Electrons at fillings 2/11, 1/3 and 3/7 of graphene's N = 1 Landau level, with Yukawa repulsion

Spin-polarized electrons on the infinite plane are confined to graphene's N = 1 Landau level, with ν particles per flux quantum. Lengths are in magnetic lengths ℓ, and energies in e²/ℓ. The pair potential is v(r) = exp(−0.4r)/r, with transform v̂(k) = 2π/√(k² + 0.16). The level's form factor is F = 1 − (1/4)x, with x = k². We bound ε, the least interaction energy per particle less the uniform mean field, in this projected model.

Bounds are rounded outwards: lower ones and their terms down, and upper ones (the trial states' energies) up. Gaps and percentages come from the printed numbers.

The guiding centres Rⱼ have a structure factor s = ⟨|Σⱼ exp(ik·Rⱼ)|²⟩/N ≥ 0, averaged over angles and without the mean density's peak. Write x = k² and [f] = ∫s f exp(−x/2) dx. A particle has on average aₘ = 2ν − 2(−1)ᵐ + [Lₘ] ≥ 0 partners of relative angular momentum m, with Laguerre's Lₘ(x). The statistics make aₘ = 0 for even m. With U = (1 − (1/4)x)² v̂/(4π), ε = ε₀ + [U]/2, where ε₀ = −½∫U exp(−x/2) dx = −0.28596, rounded down. Since s ≥ 0, any W ≤ U has [W] ≤ [U]. A certificate is a W whose moment the constraints bound from below. Interval arithmetic proves each inequality for all x > 0.

Those are the pair constraints. For three-fermion operators O, ⟨O†O + OO†⟩ ≥ 0 gives matrix conditions on the same unknowns. T2 is for a pair with odd m and a hole with angular momentum j about it, up to some m + j. Its diagonal is aₘ/4 + [ψ] ≥ 1, where ψ = 2(i!/(i + l)!) xˡ Lᵢ⁽ˡ⁾(x)² exp(−x/2), i = min(m, j) and l = |m − j|. T1 is for three particles, up to some total angular momentum, and starts with 3a₁ + a₃ ≥ 16 − 16/(3ν).

ν = 2/11. Use T2 for m = 3 and j = 5, with ψ = (1/10)x²(10 − 10x + (5/2)x² − (1/6)x³)² exp(−x/2).
W = 0.2739L₀ + 0.1319L₁ + 0.0562L₂ + 0.01195L₃ + 0.0042ψ = 0.47395 − 0.28015x + 0.09205x²/2 − 0.01195x³/6 + 0.0042ψ ≤ U

x | 0.5 | 1 | 1.7 | 4 | 7.4 | 10 | 14.1
U | 0.4712 | 0.2611 | 0.1212 | 0 | 0.1314 | 0.3529 | 0.8442
W | 0.3477 | 0.2392 | 0.1211 | −0.0373 | 0.1305 | 0.2959 | 0.8324

So [W] = 0.3767 − 0.9479ν + 0.1319a₁ + 0.0109a₃ + 0.0042(a₃/4 + [ψ] − 1), and ε ≥ −0.28596 + 0.10217 = −0.18379.

ν = 1/3. Use T2 for m = 1 and j = 2, with ψ = x(2 − x)² exp(−x/2). The optimum with pair constraints alone violates it, with a₁/4 + [ψ] = 0.851.
W = 0.2215L₀ + 0.100675L₁ + 0.0358L₂ + 0.0033L₃ + 0.0163ψ = 0.361275 − 0.182175x + 0.0457x²/2 − 0.0033x³/6 + 0.0163ψ ≤ U

x | 0.5 | 1 | 2.4 | 4 | 5.8 | 12.6
U | 0.4712 | 0.2611 | 0.0500 | 0 | 0.0415 | 0.6470
W | 0.2901 | 0.2113 | 0.0500 | −0.0017 | 0.0411 | 0.6357

So [W] = 0.32295 − 0.72255ν + 0.0966a₁ + 0.0033a₃ + 0.0163(a₁/4 + [ψ] − 1), and ε ≥ −0.28596 + 0.04105 = −0.24491.

ν = 3/7.
W = 0.2154L₀ + 0.0929L₁ + 0.0415L₂ + 0.0085L₃ = 0.3583 − 0.2014x + 0.067x²/2 − 0.0085x³/6 ≤ U

x | 0.5 | 1 | 2 | 2.9 | 4 | 6.4 | 10 | 15
U | 0.4712 | 0.2611 | 0.0851 | 0.0216 | 0 | 0.0703 | 0.3529 | 0.9711
W | 0.2658 | 0.1890 | 0.0782 | 0.0214 | −0.0020 | 0.0701 | 0.2776 | 0.0936

So [W] ≥ 0.03410 + 0.0674a₁ + 0.0085(3a₁ + a₃ − 32/9), and ε ≥ −0.28596 + 0.01705 = −0.26891.

Upper bounds come from Hartree–Fock states. Uniform occupation gives νε₀, and each density wave adds its direct energy less its exchange. Laughlin's 1/p state has aₘ = 0 for m < p, so its energy is at most the largest that the constraints then allow. Each crystal starts as named and is iterated towards self-consistency, which changes its pattern where marked.

State | ν = 2/11 | ν = 1/3 | ν = 3/7
uniform occupation | −0.0519 | −0.0953 | −0.1225
stripes | −0.1355 (period 4.9) | −0.1867 (period 4.2) | −0.2064 (period 4)
triangular Wigner crystal | −0.1625 | −0.2099 | −0.2202
triangular crystal of 2-particle bubbles | −0.1504 (relaxed to a honeycomb) | −0.1677 | −0.2004
Laughlin fluid | −0.1019 (1/5 with quasiholes) | −0.1738 (1/3) | –
triangular crystal of 3-particle bubbles | – | −0.1231 | −0.1733
domains of Laughlin's 1/3 and 2/3 | – | – | −0.1326

Optimized lower bounds follow, first from the pair constraints up to a given m, and last with one group of them left out.

Constraints | ν = 2/11 | ν = 1/3 | ν = 3/7 | Time
s ≥ 0 alone | −0.2860 | −0.2860 | −0.2860 | –
m ≤ 1 | −0.2477 | −0.2743 | −0.2837 | 0.04 s
m ≤ 3 | −0.1839 | −0.2472 | −0.2752 | 0.05 s
m ≤ 5 | −0.1741 | −0.2472 | −0.2716 | 0.06 s
m ≤ 7 | −0.1721 | −0.2472 | −0.2716 | 0.08 s
m ≤ 11 | −0.1719 | −0.2458 | −0.2708 | 0.07 s
m ≤ 15 | −0.1718 | −0.2453 | −0.2707 | 0.09 s
m ≤ 19 | −0.1717 | −0.2452 | −0.2707 | 0.09 s
pairs and T1 to 15 | −0.1717 | −0.2452 | −0.2670 | 0.2 s
pairs and T2 to 4 | −0.1717 | −0.2436 | −0.2703 | 0.1 s
pairs and T2 to 10 | −0.1716 | −0.2370 | −0.2547 | 0.4 s
pairs and T1 to 15 and T2 to 16 | −0.1712 | −0.2356 | −0.2534 | 1.2 s
m ≤ 19 without the statistics' zeros | −0.1718 | −0.2468 | −0.2736 | –
m ≤ 19 without aₘ ≥ 0 | −0.2788 | −0.2802 | −0.2810 | –

With gaps relative to the best trial state's gain over uniform occupation:
At ν = 2/11, −0.1712 ≤ ε ≤ −0.1625 (7.9%); T1 and T2 close 5.4% of the gap that pairs leave.
At ν = 1/3, −0.2356 ≤ ε ≤ −0.2099 (22%); T1 and T2 close 27% of the gap that pairs leave.
At ν = 3/7, −0.2534 ≤ ε ≤ −0.2202 (34%); T1 and T2 close 34% of the gap that pairs leave.

The first amplitudes at the relaxations' optima are uncertified, and 0 means under 0.0005.

m | 1 | 3 | 5 | 7
pseudopotential Vₘ | 0.247 | 0.0879 | 0.0443 | 0.0268
ν = 2/11: aₘ with pair constraints | 0 | 0 | 0 | 0
with T1 and T2 | 0 | 0 | 0 | 0.57
in the best trial state | 0.01 | 0.09 | 0.46 | 1.09
ν = 1/3: aₘ with pair constraints | 0 | 0.38 | 4.96 | 0.89
with T1 and T2 | 0 | 1.45 | 2.41 | 1.35
in the best trial state | 0.28 | 1.40 | 2.08 | 1.52
ν = 3/7: aₘ with pair constraints | 0 | 2.89 | 3.65 | 0
with T1 and T2 | 0.25 | 3.03 | 1.86 | 0.92
in the best trial state | 0.74 | 2.22 | 2.08 | 1.27